Extinction rate of a population with threshold infection and hopping

Each site of an infinite chain is empty (0) or holds a particle (1). Strings of adjacent sites change as follows:
1 → 0 at rate 1
100 → 110, 001 → 011 and 101 → 111 at rate 0.25 each
10 → 01 and 01 → 10 at rate 0.5 each
Bound the gap α above the empty state: the supremum of the rates at which the mean particle number decays exponentially from every finite start.

Bounds are rounded outwards (lower ones down, upper ones up). Percentages come from the printed bounds.

Let [w] count the occurrences of a pattern w, with * for any site, and let a prime denote the expected rate of change. Empty sites can be eliminated, as in [10] = [1] − [11]. Then
[1]′ = −0.5[1] − 0.5[11] − 0.25[1*1] + 0.25[111]
[11]′ = 0.5[1] − 3.5[11] + [1*1]
[1*1]′ = 1.5[11] − 4[1*1] − 0.5[111] + 1.5[1**1] − 0.5[1*11] − 0.5[11*1] + 0.5[1111]
[111]′ = 0.5[11] + 0.25[1*1] − 4.75[111] + 0.5[1*11] + 0.5[11*1]

Lower bounds. These equations need not close. It is enough to find a combination F, at least a multiple of the particle number, with F′ ≤ −γF in every finite configuration; then α ≥ γ.
- F = [1] has F′ = −0.5[1] − 0.5[11] − 0.25[1*1] + 0.25[111]. On the configurations 1, 11, 101, 111, 1001, 1011, 1101, 1111, −F′/F is 0.50, 0.75, 0.63, 0.83, 0.50, 0.75, 0.75, 0.88. In general −F′ − 0.5F = 0.5[11] + 0.25[101] ≥ 0, so α ≥ 0.5.
- F = 6[1] − [11] = 5[1] + [01] has F′ = −3.5[1] + 0.5[11] − 2.5[1*1] + 1.5[111]. On the configurations 1, 11, 101, 111, 1001, 1011, 1101, 1111, −F′/F is 0.58, 0.59, 0.79, 0.66, 0.58, 0.74, 0.74, 0.69. In general −F′ − 0.58F = 0.02[1] + 0.08[11] + 2.5[101] + [111] ≥ 0, so α ≥ 0.58.
- F = 10[1] − 2[11] − [1*1] + [111] = 8[1] + [01] + [001] has F′ = −6[1] + [11] − 0.25[1*1] − 1.75[111] − 1.5[1**1] + [1*11] + [11*1] − 0.5[1111]. On the configurations 1, 11, 101, 111, 1001, 1011, 1101, 1111, −F′/F is 0.60, 0.61, 0.64, 0.69, 0.68, 0.66, 0.66, 0.74. In general −F′ − 0.6F = 0.2[11] + 0.85[101] + 2[111] + 1.5[1001] + 0.5[1011] + 0.5[1101] ≥ 0, so α ≥ 0.6.

Upper bounds. Ending the process once its particles span more than 3 sites only speeds the decay. The shapes 1, 11, 101, 111 then have the generator G = [[−1.5,0.5,0,0], [2,−3.5,1,0.5], [2,1,−4.75,0.25], [0,2,1,−4.5]]. The vector f = (8, 10, 7, 7) has −Gf = (7, 8.5, 5.5, 4.5) ≤ 0.875f, so α ≤ 0.875. Widths 2, 4, 6, 9, 12 with f optimized give 1.09, 0.749, 0.662, 0.6305, 0.62540 (the last in 4 s).

An F with F′ ≥ −γF likewise gives α ≤ γ. Linear programs over the patterns up to each length, verified in integers, give:
length | α ≥ | α ≤ | seconds
1 | 0.500 | 1.00 | 0.2
2 | 0.585 | 0.894 | 0.2
3 | 0.6154 | 0.751 | 0.2
4 | 0.6221 | 0.687 | 0.3
5 | 0.6238 | 0.656 | 0.4
6 | 0.6242 | 0.641 | 0.7
8 | 0.62441 | 0.6290 | 12

So 0.62441 ≤ α ≤ 0.62540, a width of 0.16% of the upper bound. Counts of single sites reach 80% of the upper bound.